Weighted Anderson clusters for the spin-½ Heisenberg polyacene strip

Each cell n ∈ ℤ has spins aₙ, bₙ, cₙ and dₙ of length ½ (ħ = 1), and

H = Σₙ [aₙ·cₙ + bₙ·dₙ + cₙ·aₙ₊₁ + dₙ·bₙ₊₁ + aₙ·bₙ].

Bound the ground-state energy per cell, e, by sharing each coupling among its copies in a finite cluster, equally and then optimally.

Gaps and percentage ranges come from the printed, rounded bounds, and the ranges are rounded outwards (lower ends down, upper ends up).

If the translates of K add up to H, then e is at least K's lowest level. All bounds are verified and rounded outwards. On the consecutive sites c₁, d₁, a₂, b₂, c₂, d₂ (written c₁…d₂), equal shares give

K = a₂·c₂ + b₂·d₂ + c₁·a₂ + d₁·b₂ + a₂·b₂.

The sectors of K begin at −(3 + 4√2)/4 ≈ −2.1642 for total spin 0 (5 multiplets), −2.063 for 1 (9), −1.031 for 2 (5) and 1.25 for 3 (1). So e ≥ −2.165.

On b₁…d₂, equal shares give

K = a₂·c₂ + (1/2) (b₁·d₁ + b₂·d₂) + c₁·a₂ + d₁·b₂ + a₂·b₂.

The sectors of K begin at −2.1232 for total spin ½ (14 multiplets), −1.926 for 3/2 (14), −0.910 for 5/2 (6) and 1.25 for 7/2 (1). So e ≥ −2.124.

The lowest multiplet has ⟨b₁·d₁⟩ = −0.51 and ⟨b₂·d₂⟩ = −0.45. To first order, moving part of a positive coupling to a copy with a higher mean raises the level. Optimizing and rounding gives

K = a₂·c₂ + 0.25 b₁·d₁ + 0.75 b₂·d₂ + c₁·a₂ + d₁·b₂ + a₂·b₂.

The sectors of K begin at −2.1163 for total spin ½, −1.942 for 3/2, −0.960 for 5/2 and 1.25 for 7/2. So e ≥ −2.117.

Matrix-product states of bond dimension χ give e ≤ −1.621 (χ = 2), −1.912 (χ = 4), −1.942 (χ = 8), −1.953 (χ = 16), −1.954 (χ = 32) and −1.955 (χ = 48). For 12 of the 32 clusters tried, picked by their results, the table has the lower bound with equal shares, that level's total spin, and the bound with optimized shares. A gap is the distance to −1.955 as a fraction of |e| ≈ 1.955.

cluster | spins | states | equal shares | total spin | gap | optimized | gap | time
c₁…d₂ | 6 | 64 | −2.165 | 0 | 11% | −2.165 | 11% | 0.01 s
b₁…d₂ | 7 | 128 | −2.124 | ½ | 8.6% | −2.117 | 8.3% | 0.02 s
a₁…d₂ | 8 | 256 | −2.197 | 0 | 12% | −2.112 | 8.0% | 0.05 s
a₁…a₃ | 9 | 512 | −2.193 | ½ | 12% | −2.067 | 5.7% | 0.06 s
a₁…b₃ | 10 | 1024 | −2.202 | 0 | 13% | −2.047 | 4.7% | 0.1 s
b₁…c₃ | 10 | 1024 | −2.104 | 1 | 7.6% | −2.032 | 3.9% | 0.1 s
c₁…d₃ | 10 | 1024 | −2.085 | 0 | 6.6% | −2.042 | 4.5% | 0.2 s
d₁…a₄ | 10 | 1024 | −2.104 | 1 | 7.6% | −2.032 | 3.9% | 0.1 s
b₁…d₃ | 11 | 2048 | −2.061 | ½ | 5.4% | −2.020 | 3.3% | 0.2 s
a₁…d₃ | 12 | 4096 | −2.110 | 0 | 7.9% | −2.016 | 3.1% | 0.4 s
a₁…a₄ | 13 | 8192 | −2.115 | ½ | 8.2% | −2.002 | 2.4% | 0.8 s
b₁…c₄ | 14 | 16384 | −2.063 | 1 | 5.5% | −1.992 | 1.9% | 2 s

So −1.992 ≤ e ≤ −1.955. The lower bound comes from the row b₁…c₄, whose shares are listed below.

On b₁…c₄, the rounded shares below, listed from left to right, prove e ≥ −1.992. At the optimum, some state of the lowest level gives all copies of a term one mean. The means are uncertified.

term | copies' means at equal shares | new shares | common mean at the optimum | trial state
aₙ·cₙ | −0.37, −0.41, −0.50 | 0.39, 0.49, 0.12 | −0.417 | −0.411
bₙ·dₙ | −0.66, −0.47, −0.36 | 0.09, 0.49, 0.42 | −0.430 | −0.411
cₙ·aₙ₊₁ | −0.51, −0.41, −0.36 | 0.22, 0.54, 0.24 | −0.430 | −0.411
dₙ·bₙ₊₁ | −0.27, −0.40, −0.54 | 0.35, 0.54, 0.11 | −0.419 | −0.411
aₙ·bₙ | −0.29, −0.32, −0.31 | 0.37, 0.55, 0.08 | −0.295 | −0.310

The classical energy is −1.25, so fluctuations deepen it by 56.4 to 59.4%. Linear spin-wave theory gives −1.8974, above [−1.992, −1.955].

With coupling J on aₙ·bₙ, the cluster b₁…d₂ has these rounded best shares. The upper bounds use χ ≤ 16.

J | equal-share bound | shares of bₙ·dₙ | e ≥ | e ≤
0.25 | −2.008 | 0.25, 0.75 | −2.007 | −1.784
0.5 | −2.030 | 0.25, 0.75 | −2.028 | −1.824
1.5 | −2.281 | 0.25, 0.75 | −2.263 | −2.132
2 | −2.495 | 0.25, 0.75 | −2.460 | −2.353